Vibrational levels v = 0 to 8 of ³⁹K¹⁴N

The ³Σ⁻ state of ³⁹K¹⁴N, not rotating and with electron spin ignored, is modelled in cm⁻¹ on the whole line by

H = −2.766 d²/dx² + V, V = 7610y² − 300y³ + 100y⁵ + 200y⁶, y = 1 − e⁻ˣ < 1.

Here x = 1.3(r − 2.601) for a bond length r in Å, and the reduced mass 10.301 u gives the kinetic coefficient K = 2.766. V was fitted to B3LYP/def2-TZVPP energies from 2.25 to 3.31 Å (rms error 1 cm⁻¹ about its unrounded minimum) and made to keep a single well outside that range; the rounded numbers define H.

Enclose the eigenvalues E₀ < … < E₈. Could a single Morse curve have these 9 levels? All claims are about this model, not about experiment.

Bounds, including derived ones and any figure marked "at least", are rounded outwards (lower ones down, upper ones up). Unless stated otherwise, widths and differences come from the printed numbers.

A lower bound on E₈ from a trial function needs one on E₉ first. The Morse curve M = 7530(y − 0.002)² − 3 lies under V, since V − M ≈ 2.97 + 30.12y + 80y² − 300y³ + 100y⁵ + 200y⁶ is never negative for y ≤ 1 (Sturm's theorem). Its levels, 288.0608(v + ½) − 2.766(v + ½)² − 3, are lower bounds by the min–max principle: E₀ ≥ 140.3, E₁ ≥ 422.8, E₂ ≥ 699.8, E₃ ≥ 971.3, E₄ ≥ 1237.2, E₅ ≥ 1497.6, E₆ ≥ 1752.5, E₇ ≥ 2001.8, E₈ ≥ 2245.6 and E₉ ≥ 2483.9.

As trial functions take φ_v = exp(−(51.73 − v)x − 52.4e⁻ˣ) L_v^(103.46 − 2v)(104.8e⁻ˣ), with L a Laguerre polynomial. They are the eigenfunctions of a Morse curve close to 7594.8(y − 0.00324)², and their mean energies ε and variances σ² are rational. Kato's inequalities, ε − σ²/(β − ε) ≤ E_v ≤ ε + σ²/(ε − α) for E_(v−1) ≤ α < ε < β ≤ E_(v+1), pass each level's best bound so far to its neighbour. Going down, the first step is 2257.9596 − 76.022/(2483.9 − 2257.9596) for E₈. Going up from E₀ ≤ 144.421, the first step is 428.6985 + 37.538/284.2775 for E₁.

v | ε | σ² | lower | upper
0 | 144.4203 | 16.31 | 144.362 | 144.421
1 | 428.6985 | 37.538 | 428.563 | 428.831
2 | 707.1740 | 41.429 | 707.022 | 707.323
3 | 979.8808 | 36.714 | 979.743 | 980.016
4 | 1246.8513 | 30.373 | 1246.734 | 1246.966
5 | 1508.1161 | 27.79 | 1508.007 | 1508.223
6 | 1763.7045 | 32.922 | 1763.572 | 1763.834
7 | 2013.6437 | 48.461 | 2013.445 | 2013.838
8 | 2257.9596 | 76.022 | 2257.623 | 2258.272

Lehmann's method uses all functions at once: if (H − λ)(H − 2483.9) is negative on a j-dimensional space, at least j levels lie between λ and 2483.9, and as at most 9 lie below that, E_(9−j) > λ. Take exp(−(43.73 + k)x − 52.4e⁻ˣ) for k = 0, …, N − 1, which span φ₀ to φ₈ at N = 9. With Ritz values from above, the widths for some of the levels, in parts per million of the fundamental (284.3 cm⁻¹), are as follows. The first row is the table above, and the others are taken before rounding. Only the first row's time includes optimizing the exponents.

functions | E₀ | E₁ | E₄ | E₆ | E₇ | E₈ | time
one each | 210 | 940 | 820 | 920 | 1400 | 2300 | 900 ms
N = 9 | <0.001 | 0.0017 | 7.6 | 120 | 260 | 930 | 8 ms
N = 13 | <0.001 | <0.001 | <0.001 | 0.0062 | 0.090 | 1.1 | 20 ms
N = 17 | <0.001 | <0.001 | <0.001 | <0.001 | <0.001 | <0.001 | 20 ms

For v = 2, 3 and 4, ε is provably below E_v (by up to 0.013), so the mean alone would have been a false upper bound. The best of these enclosures for ³⁹K¹⁴N, rounded outwards, are:

v | E_v | E_v − 2E_(v−1) + E_(v−2)
0 | [144.36421, 144.36422] | –
1 | [428.68004, 428.68005] | –
2 | [707.17778, 707.17779] | [−5.81811, −5.81807]
3 | [979.89366, 979.89367] | [−5.78188, −5.78184]
4 | [1246.86214, 1246.86215] | [−5.74742, −5.74738]
5 | [1508.11595, 1508.11596] | [−5.71469, −5.71465]
6 | [1763.68603, 1763.68604] | [−5.68375, −5.68371]
7 | [2013.60157, 2013.60158] | [−5.65456, −5.65452]
8 | [2257.89003, 2257.89004] | [−5.62710, −5.62706]

A Morse spectrum has equal second differences, so these levels are not one. Extrapolating it from the lowest three gives 28E₂ − 48E₁ + 21E₀ for v = 8. That lies in [2255.98385, 2255.98482], and is too low by at least 1.9 cm⁻¹.

Gaps and ratios use the printed bounds unless stated. Intermediate decimals and uncertified values are each rounded from full precision.